Testing the correlations of five spins 3/2

Let Cᵢⱼ = 4⟨Sᵢ·Sⱼ⟩, with ħ = 1. Does any state have these values?
  (a) C₁₂ = −5, C₁₃ = −1, C₁₄ = −9.5, C₁₅ = −2.5, C₂₃ = −9.5, C₂₄ = 0, C₂₅ = 5, C₃₄ = −2.5, C₃₅ = −11, C₄₅ = −0.5
  (b) C₁₂ = −0.7, C₁₃ = −8.5, C₁₄ = −6.5, C₁₅ = −2.2, C₂₃ = −4.5, C₂₄ = −9.5, C₂₅ = 2.2, C₃₄ = −0.5, C₃₅ = −4, C₄₅ = −6
  (c) C₁₂ = 0, C₁₃ = −14.1, C₁₄ = −5, C₁₅ = −0.4, C₂₃ = −1, C₂₄ = −7.5, C₂₅ = −7, C₃₄ = −1.5, C₃₅ = −5.6, C₄₅ = −3.5

(a) Each lies in a pair's range, [−15, 9]. The total spin S of a group fixes Σ Sᵢ·Sⱼ over its pairs at [S(S+1) − Σ s(s+1)]/2, and two groups with largest spins a ≥ b have a scalar product of at least −b(a + 1). So sums of C have floors, which the tables test on each group of sites.

For three sites, the sum over all pairs is at least 4·(3/4 − 3·(15/4))/2, at S = 1/2. The sum from each site in turn to the rest, such as C₁₂ + C₁₃, is at least 4·(−3/2)·4.
sites | all pairs ≥ −21 | each site with the rest ≥ −24
1 2 3 | −15.5 | −6, −14.5, −10.5
1 2 4 | −14.5 | −14.5, −5, −9.5
1 2 5 | −2.5 | −7.5, 0, 2.5
1 3 4 | −13 | −10.5, −3.5, −12
1 3 5 | −14.5 | −3.5, −12, −13.5
1 4 5 | −12.5 | −12, −10, −3
2 3 4 | −12 | −9.5, −12, −2.5
2 3 5 | −15.5 | −4.5, −20.5, −6
2 4 5 | 4.5 | 5, −0.5, 4.5
3 4 5 | −14 | −13.5, −3, −11.5

For four sites, the sum over all pairs is at least 4·(0 − 4·(15/4))/2, at S = 0. The sum from each site in turn to the rest, such as C₁₂ + C₁₃ + C₁₄, is at least 4·(−3/2)·(11/2). The three ways of splitting them into two pairs give sums such as C₁₃ + C₁₄ + C₂₃ + C₂₄, of at least 4·(−3)·4.
sites | all pairs ≥ −30 | each site with the rest ≥ −33 | two against two ≥ −48
1 2 3 4 | −27.5 | −15.5, −14.5, −13, −12 | −20, −26.5, −8.5
1 2 3 5 | −24 | −8.5, −9.5, −21.5, −8.5 | −8, −28, −12
1 2 4 5 | −12.5 | −17, 0, −10, 2 | −7, −8, −10
1 3 4 5 | −27 | −13, −14.5, −12.5, −14 | −25.5, −6.5, −22
2 3 4 5 | −18.5 | −4.5, −23, −3, −6.5 | −8.5, −7.5, −21

For five sites, the sum over all pairs is at least 4·(3/4 − 5·(15/4))/2, at S = 1/2. The sum from each site in turn to the rest, such as C₁₂ + C₁₃ + C₁₄ + C₁₅, is at least 4·(−3/2)·7.
sites | all pairs ≥ −36 | each site with the rest ≥ −42
1 2 3 4 5 | −36.5 | −18, −9.5, −24, −12.5, −9

So no state has them: C₁₂ + C₁₃ + C₁₄ + C₁₅ + C₂₃ + C₂₄ + C₂₅ + C₃₄ + C₃₅ + C₄₅ = −5 − 1 − 9.5 − 2.5 − 9.5 + 5 − 2.5 − 11 − 0.5 = −36.5 is 1.4% beyond its floor.

(b) Each lies in a pair's range, [−15, 9].

sites | all pairs ≥ −21 | each site with the rest ≥ −24
1 2 3 | −13.7 | −9.2, −5.2, −13
1 2 4 | −16.7 | −7.2, −10.2, −16
1 2 5 | −0.7 | −2.9, 1.5, 0
1 3 4 | −15.5 | −15, −9, −7
1 3 5 | −14.7 | −10.7, −12.5, −6.2
1 4 5 | −14.7 | −8.7, −12.5, −8.2
2 3 4 | −14.5 | −14, −5, −10
2 3 5 | −6.3 | −2.3, −8.5, −1.8
2 4 5 | −13.3 | −7.3, −15.5, −3.8
3 4 5 | −10.5 | −4.5, −6.5, −10

sites | all pairs ≥ −30 | each site with the rest ≥ −33 | two against two ≥ −48
1 2 3 4 | −30.2 | −15.7, −14.7, −13.5, −16.5 | −29, −12.2, −19.2
1 2 3 5 | −17.7 | −11.4, −3, −17, −4 | −13, −11.4, −11
1 2 4 5 | −22.7 | −9.4, −8, −22, −6 | −16, −18.4, −11
1 3 4 5 | −27.7 | −17.2, −13, −13, −12.2 | −13.2, −17.2, −25
2 3 4 5 | −22.3 | −11.8, −9, −16, −7.8 | −11.8, −8.8, −24

So no state has them: C₁₂ + C₁₃ + C₁₄ + C₂₃ + C₂₄ + C₃₄ = −0.7 − 8.5 − 6.5 − 4.5 − 9.5 − 0.5 = −30.2 is 0.67% beyond its floor.

(c) Each lies in a pair's range, [−15, 9].

sites | all pairs ≥ −21 | each site with the rest ≥ −24
1 2 3 | −15.1 | −14.1, −1, −15.1
1 2 4 | −12.5 | −5, −7.5, −12.5
1 2 5 | −7.4 | −0.4, −7, −7.4
1 3 4 | −20.6 | −19.1, −15.6, −6.5
1 3 5 | −20.1 | −14.5, −19.7, −6
1 4 5 | −8.9 | −5.4, −8.5, −3.9
2 3 4 | −10 | −8.5, −2.5, −9
2 3 5 | −13.6 | −8, −6.6, −12.6
2 4 5 | −18 | −14.5, −11, −10.5
3 4 5 | −10.6 | −7.1, −5, −9.1

sites | all pairs ≥ −30 | each site with the rest ≥ −33 | two against two ≥ −48
1 2 3 4 | −29.1 | −19.1, −8.5, −16.6, −14 | −27.6, −7.5, −23.1
1 2 3 5 | −28.1 | −14.5, −8, −20.7, −13 | −22.5, −7, −26.7
1 2 4 5 | −23.4 | −5.4, −14.5, −16, −10.9 | −19.9, −11.4, −15.5
1 3 4 5 | −30.1 | −19.5, −21.2, −10, −9.5 | −12.5, −19.5, −28.2
2 3 4 5 | −26.1 | −15.5, −8.1, −12.5, −16.1 | −21.6, −13, −17.6

So no state has them: C₁₃ + C₁₄ + C₁₅ + C₃₄ + C₃₅ + C₄₅ = −14.1 − 5 − 0.4 − 1.5 − 5.6 − 3.5 = −30.1 is 0.33% beyond its floor.